Size consistency of a 2-RDM bound: 4 electrons in 3 orbitals of diaminocarbene, far from a copy

A. Diaminocarbene (CH₄N₂, SMILES N[C]N, with its heavy atoms numbered from the left). Bond lengths in Å: C–N3 1.33; N3–H7 1.00. We keep 4 electrons in 3 localized RHF/cc-pVDZ orbitals, and freeze the other 20. Filled in the mean field: 1 = σ(N3–H7), 2 = π(C–N3). Empty: 3 = σ*(N3–H7).

B is a copy of A, with orbitals 4, 5 and 6.

H = Σ h_pq E_pq + ½ Σ (pq|rs)(E_pq E_rs − δ_qr E_ps), where E_pq = a_p†a_q + b_p†b_q, and a and b annihilate up and down electrons. Our bounds are for this finite model, defined by these rounded integrals, with h_pq = h_qp, (pq|rs) = (qp|rs) = (rs|pq) and all others zero. All energies are in millihartree.
h11 = −2630, h22 = −2067, h33 = −1544, h44 = −2630, h55 = −2067, h66 = −1544, h13 = −284, h46 = −284
(11|11) = 781, (11|22) = 531, (11|33) = 683, (22|22) = 594, (22|33) = 485, (33|33) = 666, (44|44) = 781, (44|55) = 531, (44|66) = 683, (55|55) = 594, (55|66) = 485, (66|66) = 666
(12|12) = 43, (13|13) = 166, (23|23) = 21, (45|45) = 43, (46|46) = 166, (56|56) = 21
(11|13) = 59, (22|13) = 125, (33|13) = 14, (44|46) = 59, (55|46) = 125, (66|46) = 14
(12|23) = 24, (45|56) = 24

A and B are so far apart that they don't interact, but we treat them as one system, with one electron removed, so N = 7. Does the error of a lower bound add over the two, and how cheaply can we bound the energy E of the lowest doublet to within 1, using no density matrix that covers a whole molecule? The variational 2-RDM (two-electron reduced density matrix) lower bound, or bootstrap, is a semidefinite program. Its unknowns are the one- and two-body moments (expectation values), and it minimizes ⟨H⟩ under conditions that the true state meets. The moments that it finds, the minimizer, need not be those of any state. They can be taken real, and averaged over spin rotations, the changes of orbitals' signs that leave H unchanged and a common phase of A's orbitals. For an open shell, averaging over rotations makes the program smaller but the bound weaker. We start with the sum rules ⟨N⟩ = 7, ⟨E_pq N⟩ = 7⟨E_pq⟩ and ⟨S²⟩ = ¾, and with ⟨O†O⟩ ≥ 0 for every O that removes two electrons (the P condition), adds two (Q) or moves one (G). At each step we try further conditions, going on to larger ones, up to a limit, if none gains much. We shortlist them by their results, and from that list keep the cheapest that meets the target, or else the cheapest that gains at least two thirds as much as the best.

For orbital 1, say, α1 = a1†a1, β1 = b1†b1, α1′ = 1 − α1, n1 = E11, m1 = 2 − n1, q1 = n1 − 1, S1 is its spin, and z1, s1 and d1 project on zero, single and double occupation. A configuration lists the number of electrons in each orbital. The upper bound comes from a trial state, here an equal mixture of the two degenerate lowest doublet eigenvectors, at −11554.55. Its main configurations, with their weights rounded down, are 220210 48.5%, 210220 48.5%, 111220 0.79%, 220111 0.79%, 022210 0.35%, 210022 0.35%. Numbers are computed in floating point unless they are called proved. Proved bounds are rounded outwards. Unproved energies and gains can be off by 1 in their last digit, as we round them so that they add up. Working uses the printed numbers, an expectation value given without working uses the unrounded moments, and a 0 may be a small number rounded.

The best way to share the electrons is A with 3 electrons and spin ½, at −5559.04, and B with 4 electrons and spin 0, at −5995.51, or the reverse. On each alone, P, Q and G leave gaps of 0.40 and 0.00, which add up to 0.40. H has no terms that link A and B, so equally good minimizers can differ in the moments that do, and a difference or violation there may cost no energy.

Step 1. P, Q and G give −11584.13, which leaves a gap of 29.58. We show a few of the moments, rounded, in units of 10⁻³. We mostly pick ones that differ a lot from the trial state's, or that a test below depends on.
moment | meaning | trial state | minimizer
n3 | electrons in σ*(N3–H7) of A | 20 | 48
n6 | electrons in σ*(N3–H7) of B | 20 | 48
s5 | π(C–N3) of B singly occupied | 500 | 516
m1q5 | holes in σ(N3–H7) of A times excess electrons in π(C–N3) of B | 13 | −25
m4n6 | holes in σ(N3–H7) of B times electrons in σ*(N3–H7) of B | 32 | 58
q5n6 | excess electrons in π(C–N3) of B times electrons in σ*(N3–H7) of B | 7 | −45
E31² | a pair from σ(N3–H7) of A to σ*(N3–H7) of A | −153 | −217
Against the trial state, the minimizer changes the terms of H that move no electrons by −18.8. Among the others, it saves most on moving a pair from σ(N3–H7) of A to σ*(N3–H7) of A (−10.7), then a pair from σ(N3–H7) of B to σ*(N3–H7) of B (−10.7).

From the trial state to the minimizer, A's mean number of electrons goes 3.5000 → 3.5000, its variance 0.2500 → 0.1228 and its squared spin 0.3750 → 0.3864. A's energy changes by −14.79, and B's by −14.79.

At each step we separately build a bound on each molecule's own energy, and may reserve a numbered test for one of them, even if other kinds of test promise more. To find the other numbered tests, we scan thousands of simple inequalities at the minimizer, and pick a few that it breaks, favouring short ones with a large estimated gain. For contrast, we sometimes add one that it meets.

(1) An orbital that is empty or doubly occupied acts as a spin ½ (Anderson's pseudospin), which adding a pair flips. W = ¼[(n1 − 1)(n5 − 1) + (E15² + E51²)] is a product of the pseudospins of σ(N3–H7) of A and π(C–N3) of B. It is ¼ or −¾ if neither is singly occupied, and otherwise 0. So W ≤ ¼(1 − s5).
⟨¼(1 − s5) − W⟩ = ⟨¼ − ¼ q5 − ¼ s5 + ¼ m1q5 − ½ E51²⟩ = 250 − ¼(482) − ¼(516) + ¼(−25) − ½(0) = −5.75, which is impossible. The trial state gives 3.2. Mixing in 5.75/8.95 ≈ 64% of the trial state would repair it, so alone it can close at most that much of the gap.

Erdahl's T1 condition is ⟨O†O + OO†⟩ ≥ 0 for any sum O of products of three annihilators. The three-body terms cancel.
(2) This tests a diagonal element of T1 on π(C–N3) of B and σ*(N3–H7) of B, with u = a5b5a6, writing (u,v) for ⟨u†v + vu†⟩.
(u,u) = ⟨α5β5α6 + α5′β5′α6′⟩ = ⟨1 − α5 − β5 − α6 + α5β5 + α5α6 + β5α6⟩ = 1000 − 741 − 741 − 24 + 483 + 1 + 1 = −21, which is impossible. The trial state gives 3.7. So alone it can close at most 21/24.7 ≈ 85% of the gap.

(3) Let F be the part of H on molecule B.
Diagonalizing it for each number of electrons and spin that can occur there, and rounding down to eighths, shows that F is at least: (0, 0) 0, (1, ½) −2699.875, (2, 0) −4565.5, (2, 1) −4239.75, (3, ½) −5559.125, (3, 3/2) −4772, (4, 0) −5995.625, (4, 1) −5415, (5, ½) −5376.25, (6, 0) −4105.
With X = n4 + n5 + n6 − 4, it follows that F ≥ L = −5995.625 − 436 X. This is a subsystem constraint.
As plain numbers, the minimizer has ⟨F⟩ = −5792.07 and ⟨X⟩ = −0.5, so ⟨F − L⟩ = −5792.07 + 5995.625 + 436(−0.5) = −14.445, which is impossible. The trial state gives 0.35.

T2 is like T1, but for products of a creator followed by two annihilators. T2′ extends T2 by letting each of its two squares add its own single annihilators, on any of the same orbitals, to O. Braces limit O to some orbitals. Three sets in braces give the orbitals for each of O's three factors.
A condition's cost is its number of Lagrange multipliers: one for an equation or inequality, and r(r + 1)/2 for each spin block with r rows, which makes 2034 for P, Q and G. Its least eigenvalue is that of its matrix at the current minimizer, in the moments' units, with a row for each distinct product of operators. Its gain is the rise in the bound when we add it and solve again.
We usually include T1 or T2 on one whole molecule, drawn at random. To search for good orbitals for another condition, we estimate the gains of many choices, solve with up to three of the most promising, and list the best. Other candidates may just take the orbitals of a numbered test. In all we solve with 16 conditions, and list 11.
condition | cost | least eigenvalue | gain
T1 on {5}{5}{6} | 1 | −22 | 8.55
(1) alone | 1 | – | 2.19
(3) alone | 1 | – | 12.17
(2) alone | 1 | – | 8.55
T2 on {5}†{3}{1,3} | 7 | −14 | 6.53
T1 on {5}{6}{4,5} | 7 | −22 | 19.52
(1) for every choice of orbitals | 30 | – | 2.93
T2′ on {5}†{1}{3} | 37 | −14 | 6.53
T1 on {1,2,3} | 37 | −22 | 22.66
T2 on {1,5} | 39 | −12 | 2.19
T2′ on {1,5} | 81 | −12 | 2.19
We keep T1 on {5}{6}{4,5}, and the gap falls to 10.06.

Step 2. The unit is now 10⁻⁴.
moment | meaning | trial state | minimizer
n6 | electrons in σ*(N3–H7) of B | 202 | 561
m1q5 | holes in σ(N3–H7) of A times excess electrons in π(C–N3) of B | 127 | −72
m4n6 | holes in σ(N3–H7) of B times electrons in σ*(N3–H7) of B | 320 | 595
q2n3 | excess electrons in π(C–N3) of A times electrons in σ*(N3–H7) of A | 72 | −170
E64² | a pair from σ(N3–H7) of B to σ*(N3–H7) of B | −1529 | −1855

A's mean number of electrons goes 3.5000 → 3.5129, its variance 0.2500 → 0.1868 and its squared spin 0.3750 → 0.3489. A's energy changes by −17.397, and B's by +7.333.

(4) This tests the spins and occupations of molecule A with the T1 operators u = a1a2b3 and v = b1a2a3.
(u,u) = ⟨α1α2β3 + α1′α2′β3′⟩ = ⟨α1′ − α1′α2 − α1′β3 + α2β3⟩ = 127 − 125 − 101 + 41 = −58, which is already impossible
(v,v) = ⟨β1α2α3 + β1′α2′α3′⟩ = ⟨β1′ − β1′α2 − β1′α3 + α2α3⟩ = 127 − 88 − 101 + 10 = −52, which is already impossible
(u,v) = ⟨−a1†b3†b1a3⟩ = −17
For O = u + v, (O,O) = −58 + (−52) + 2(−17) = −144, which is impossible. The trial state gives 3.5.

(5) X = n6 − m4, the electrons in σ(N3–H7) of B and σ*(N3–H7) of B less 2, takes integer values, so X² ≥ X.
⟨X⟩ = ⟨n6 − m4⟩ = 561 − 314 = 247
⟨X²⟩ = ⟨m4 + n6 + 2 z4 + 2 d6 − 2 m4n6⟩ = 314 + 561 + 2(90) + 2(115) − 2(595) = 95
⟨½X(X − 1)⟩ = ½(95) − ½(247) = −76, which is impossible. The trial state gives 0.7.

(6) This tests the spins and occupations of σ(N3–H7) of A, σ*(N3–H7) of A and π(C–N3) of B with the T2 operators u = b5†a1b3 and v = b5†b1a3.
(u,u) = ⟨α1β3β5′ + α1′β3′β5⟩ = ⟨β3 − α1′β3 + α1′β5 − β3β5⟩ = 135 − 101 + 44 − 135 = −57, which is already impossible
(v,v) = ⟨β1α3β5′ + β1′α3′β5⟩ = ⟨α3 − β1′α3 + β1′β5 − α3β5⟩ = 135 − 101 + 47 − 135 = −54, which is already impossible
(u,v) = ⟨−a1†b3†b1a3⟩ = −17
For O = u + v, (O,O) = −57 + (−54) + 2(−17) = −145, which is impossible. The trial state gives 4.2.

We can ask that a few orbitals have a positive reduced density matrix, with only the electron numbers and spins that the other orbitals can complete. Its higher moments are new unknowns, shared with any other condition on those orbitals. A density matrix has a row for each allowed state. Higher moments are chosen to make the least eigenvalue as large as possible, even where kept conditions share them.
We solve with 14 conditions, and list 7.
condition | cost | least eigenvalue | gain
T2 on {5}†{1}{3} | 4 | −75 | 3.26
T1 on {2}{3}{1,2} | 7 | −106 | 7.98
density matrix of {4,6} | 15 | −9.4 | 2.28
T1 on {1,2,3} | 37 | −106 | 8.64
T2 on {1,5} | 39 | −35 | 0.36
(4) for every choice of orbitals | 60 | – | 6.77
T2′ on {1,5} | 81 | −35 | 0.36
We keep T1 on {2}{3}{1,2}, and the gap falls to 2.08.

Step 3.
moment | meaning | trial state | minimizer
m1n6 | holes in σ(N3–H7) of A times electrons in σ*(N3–H7) of B | 4 | 138
m4q5 | holes in σ(N3–H7) of B times excess electrons in π(C–N3) of B | 73 | 11
n3n6 | electrons in σ*(N3–H7) of A times electrons in σ*(N3–H7) of B | 4 | 143
q2n3 | excess electrons in π(C–N3) of A times electrons in σ*(N3–H7) of A | 72 | −3
E31² | a pair from σ(N3–H7) of A to σ*(N3–H7) of A | −1529 | −1619

A's mean number of electrons goes 3.5000 → 3.5000, its variance 0.2500 → 0.2457 and its squared spin 0.3750 → 0.3782. A's energy changes by −1.04, and B's by −1.04.

(7) W = ¼[(n4 − 1)(n5 − 1) + (E45² + E54²)] is a product of the pseudospins of σ(N3–H7) of B and π(C–N3) of B. It is ¼ or −¾ if neither is singly occupied, and otherwise 0. So W ≤ ¼(1 − s5).
⟨¼(1 − s5) − W⟩ = ⟨¼ − ¼ q5 − ¼ s5 + ¼ m4q5 − ½ E54²⟩ = 2500 − ¼(4982) − ¼(5015) + ¼(11) − ½(21) = −7, which is impossible. The trial state gives 13.7.

(8) This tests the amplitude for moving an electron from σ(N3–H7) of A to σ*(N3–H7) of A with the T1 operators u = a1b2a3 and v = a2a3b3.
(u,u) = ⟨α1β2α3 + α1′β2′α3′⟩ = ⟨α1′ − α1′β2 − α1′α3 + β2α3⟩ = 106 − 51 − 106 + 53 = 2
(v,v) = ⟨α2α3β3 + α2′α3′β3′⟩ = ⟨1 − α2 − α3 − β3 + α2α3 + α2β3 + α3β3⟩ = 10000 − 7491 − 115 − 115 + 60 + 53 + 71 = 2463
(u,v) = ⟨−a2†b3†b2a1⟩ = 134
For O = 20u − v, (O,O) = 400(2) + 2463 − 40(134) = −2097, which is impossible. The trial state gives 1097.

We solve with 17 conditions, and list 10.
condition | cost | least eigenvalue | gain
T1 on {2}{3}{1,3} | 7 | −9.3 | 0.27
density matrix of {4,6} | 15 | −1.1 | 0.27
density matrix of {4,5} | 15 | −3.6 | 0.14
T1 on {1,2}{1,3}{1,3} | 22 | −12 | 0.48
(7) for every choice of orbitals | 30 | – | 0.09
T1 on {1,2,3} | 37 | −12 | 0.66
T2 on {1,2} | 39 | 6.6 | 0.00
(8) for every choice of orbitals | 120 | – | 0.47
T2 on {1,3}†{1,2}{2,3} | 126 | −13 | 0.12
T2 on {1,2,3} | 423 | −14 | 0.13
We keep T1 on {1,2}{1,3}{1,3}, and the gap falls to 1.60.

Step 4. The unit is now 10⁻⁵.
moment | meaning | trial state | minimizer
m1 | holes in σ(N3–H7) of A | 2004 | 2043
m1n3 | holes in σ(N3–H7) of A times electrons in σ*(N3–H7) of A | 3204 | 3406
n3m4 | electrons in σ*(N3–H7) of A times holes in σ(N3–H7) of B | 38 | 1221
n3n6 | electrons in σ*(N3–H7) of A times electrons in σ*(N3–H7) of B | 38 | 1264
E64 | an electron from σ(N3–H7) of B to σ*(N3–H7) of B | 7558 | 7440
Against the trial state, the minimizer changes the terms of H that move no electrons by +1.65. Among the others, it saves most on moving an electron from σ(N3–H7) of B to σ*(N3–H7) of B (−0.95), then a pair from σ(N3–H7) of B to σ*(N3–H7) of B (−0.90), then a pair from σ(N3–H7) of A to σ*(N3–H7) of A (−0.86).

A's mean number of electrons goes 3.5000 → 3.5165, its variance 0.2500 → 0.2493 and its squared spin 0.3750 → 0.3630. A's energy changes by −7.84, and B's by +6.24.

(9) The spin of σ*(N3–H7) of B can't pair fully with π(C–N3) of A and σ(N3–H7) of B at once. They have spin j ≤ 1, and its product with a spin ½ is at least −(j + 1)/2. So S6·(S2 + S4) ≥ −s6.
⟨s6 + S2·S6 + S4·S6⟩ = 685 + (−38) + (−508) = 139, so it holds. The trial state gives 254.

(10) X = n3 − m1, the electrons in σ(N3–H7) of A and σ*(N3–H7) of A less 2, takes integer values, so X² ≥ X.
⟨X⟩ = ⟨n3 − m1⟩ = 2140 − 2043 = 97
⟨X²⟩ = ⟨m1 + n3 + 2 z1 + 2 d3 − 2 m1n3⟩ = 2043 + 2140 + 2(640) + 2(684) − 2(3406) = 19
⟨½X(X − 1)⟩ = ½(19) − ½(97) = −39, which is impossible. The trial state gives 6.8. So alone it can close at most 39/45.8 ≈ 85% of the gap.

We solve with 10 conditions, and list 7.
condition | cost | least eigenvalue | gain
(10) alone | 1 | – | 0.11
T1 on {1,2,3} | 37 | −48 | 0.18
T1 on {4,5,6} | 37 | −176 | 0.41
density matrix of {2,4,6} | 104 | −8.0 | 0.44
T2′ on {4,6}†{5}{4,6} | 115 | −156 | 0.21
T2 on {4,6}†{4,5}{5,6} | 126 | −154 | 0.20
T2 on {1,2,3} | 423 | −43 | 0.03
We keep T1 on {4,5,6}, and the gap falls to 1.19.

Step 5. The unit is now 10⁻⁴.
moment | meaning | trial state | minimizer
q5 | excess electrons in π(C–N3) of B | 4999 | 4679
s5 | π(C–N3) of B singly occupied | 5000 | 5320
m1n3 | holes in σ(N3–H7) of A times electrons in σ*(N3–H7) of A | 320 | 338
q2n3 | excess electrons in π(C–N3) of A times electrons in σ*(N3–H7) of A | 72 | 94
E64 | an electron from σ(N3–H7) of B to σ*(N3–H7) of B | 756 | 809

A's mean number of electrons goes 3.5000 → 3.5314, its variance 0.2500 → 0.2491 and its squared spin 0.3750 → 0.3514. A's energy changes by −14.38, and B's by +13.19.

(11) This tests the amplitude for moving a pair from σ(N3–H7) of A to π(C–N3) of A with the T1 operators u = a1b1a3 and v = a2b2a3.
(u,u) = ⟨α1β1α3 + α1′β1′α3′⟩ = ⟨α3 + α1′β1′ − α1′α3 − β1′α3⟩ = 105 + 64 − 101 − 68 = 0
(v,v) = ⟨α2β2α3 + α2′β2′α3′⟩ = ⟨1 − α2 − β2 − α3 + α2β2 + α2α3 + β2α3⟩ = 10000 − 7653 − 7653 − 105 + 5309 + 80 + 72 = 50
(u,v) = ⟨a2†b2†b1a1⟩ = 11
For O = 6u − v, (O,O) = 36(0) + 50 − 12(11) = −82, which is impossible. The trial state gives 1.3.

(12) This tests the amplitude for moving two electrons from π(C–N3) of A to σ(N3–H7) of A and σ*(N3–H7) of A with the T2 operators u = b2†a1a3, v = b1†a1a2 and w = b3†a2a3.
(u,u) = ⟨α1β2′α3 + α1′β2α3′⟩ = ⟨α3 + α1′β2 − α1′α3 − β2α3⟩ = 105 + 67 − 101 − 72 = −1, which is already impossible
(v,v) = ⟨α1β1′α2 + α1′β1α2′⟩ = ⟨α1′ − α1′β1′ − α1′α2 + β1′α2⟩ = 101 − 64 − 80 + 67 = 24
(w,w) = ⟨α2α3β3′ + α2′α3′β3⟩ = ⟨β3 + α2α3 − α2β3 − α3β3⟩ = 105 + 80 − 72 − 68 = 45
(u,v) = ⟨−a3†b1†b2a2⟩ = −4
(u,w) = ⟨−a1†b3†b2a2⟩ = −4
(v,w) = ⟨a1†b3†b1a3⟩ = 33
For O = 4u + 3v − 2w, (O,O) = 16(−1) + 9(24) + 4(45) + 24(−4) − 16(−4) − 12(33) = −48, which is impossible. The trial state gives 15.2. So alone it can close at most 48/63.2 ≈ 76% of the gap.

(13) Let F be the part of H on molecule B.
Diagonalizing it for each number of electrons and spin that can occur there shows that F is at least: (0, 0) 0, (1, ½) −2699.875, (2, 0) −4565.5, (2, 1) −4239.75, (3, ½) −5559.125, (3, 3/2) −4772, (4, 0) −5995.625, (4, 1) −5415, (5, ½) −5376.25, (6, 0) −4105.
With X = n4 + n5 + n6 − 3 and T = S4 + S5 + S6, it follows that F ≥ L = −5637.875 − 715 X + 357 X² + 105 T².
As plain numbers, the minimizer has ⟨F⟩ = −5764.08, ⟨X⟩ = 0.4686, ⟨X²⟩ = 0.4686 and ⟨T²⟩ = 0.3985, so ⟨F − L⟩ = −5764.08 + 5637.875 + 715(0.4686) − 357(0.4686) − 105(0.3985) ≈ −0.29, which is impossible. The trial state gives 0.23. So alone it can close at most 0.29/0.52 ≈ 56% of the gap.

We solve with 16 conditions, and list 12.
condition | cost | least eigenvalue | gain
(13) alone | 1 | – | 0.06
(11) alone | 1 | – | 0.06
(12) alone | 1 | – | 0.04
(12) with any coefficients | 6 | −1.9 | 0.05
T2′ on {2}†{1}{3} | 37 | −0.82 | 0.03
T1 on {1,2,3} | 37 | −4.2 | 0.18
T2′ on {1,3} | 81 | −0.02 | 0.00
density matrix of {2,4,6} | 104 | −0.76 | 0.17
density matrix of {1,3,5} | 104 | −0.50 | 0.28
(11) for every choice of orbitals | 120 | – | 0.06
T2 on {2,3}†{1,2}{1,3} | 126 | −3.4 | 0.13
T2 on {4,5,6} | 423 | −2.4 | 0.05
We keep the density matrix of {1,3,5}, and the gap falls to 0.91.

In place of our additions, the density matrices of {1,2,3} and {4,5,6} would treat each molecule exactly, cost 208 and leave 0.00. Since H conserves A's number of electrons, we could also fix it with further sum rules, and take the least of the bounds for all possible numbers. For those nearest the trial state's, P, Q and G alone then give −9941.67 for 2, −11555.03 for 3, −11555.03 for 4 and −9941.67 for 5.

Our five additions cost 177, and meet the target. Leaving out each addition in turn would lose 0.00, 0.00, 0.08, 0.40 and 0.28. So T1 on {1,2}{1,3}{1,3}, the costliest that the target can spare, could now be dropped, which would save 22 and leave a gap of 0.99. For comparison, P, Q and G would leave 1.01 with all of T1 at a cost of 2695, or 18.72 with all of T2′ at a cost of 30201.

For the member of the multiplet with Sz = S, which S₊ annihilates, instead of the average over rotations, P, Q and G alone would cost 5772 and leave an energy gap of 16.22.

For the conditions that we kept, the Lagrange multipliers write H as a constant plus terms with nonnegative expectation values (a sum-of-squares certificate, too long to print). Rounding them and the trial state, checking in exact arithmetic and rounding the result outwards proves −11555.47 ≤ E ≤ −11554.54.
Evaluating the certificate in the trial state shows where the remaining gap is, rounded so as to add up: 0.01 in P, 0.51 in Q, 0.22 in G, 0.05 in T1 on {1,2}{1,3}{1,3}, 0.08 in T1 on {4,5,6} and 0.04 in the density matrix of {1,3,5}. The other conditions have under 0.01 each.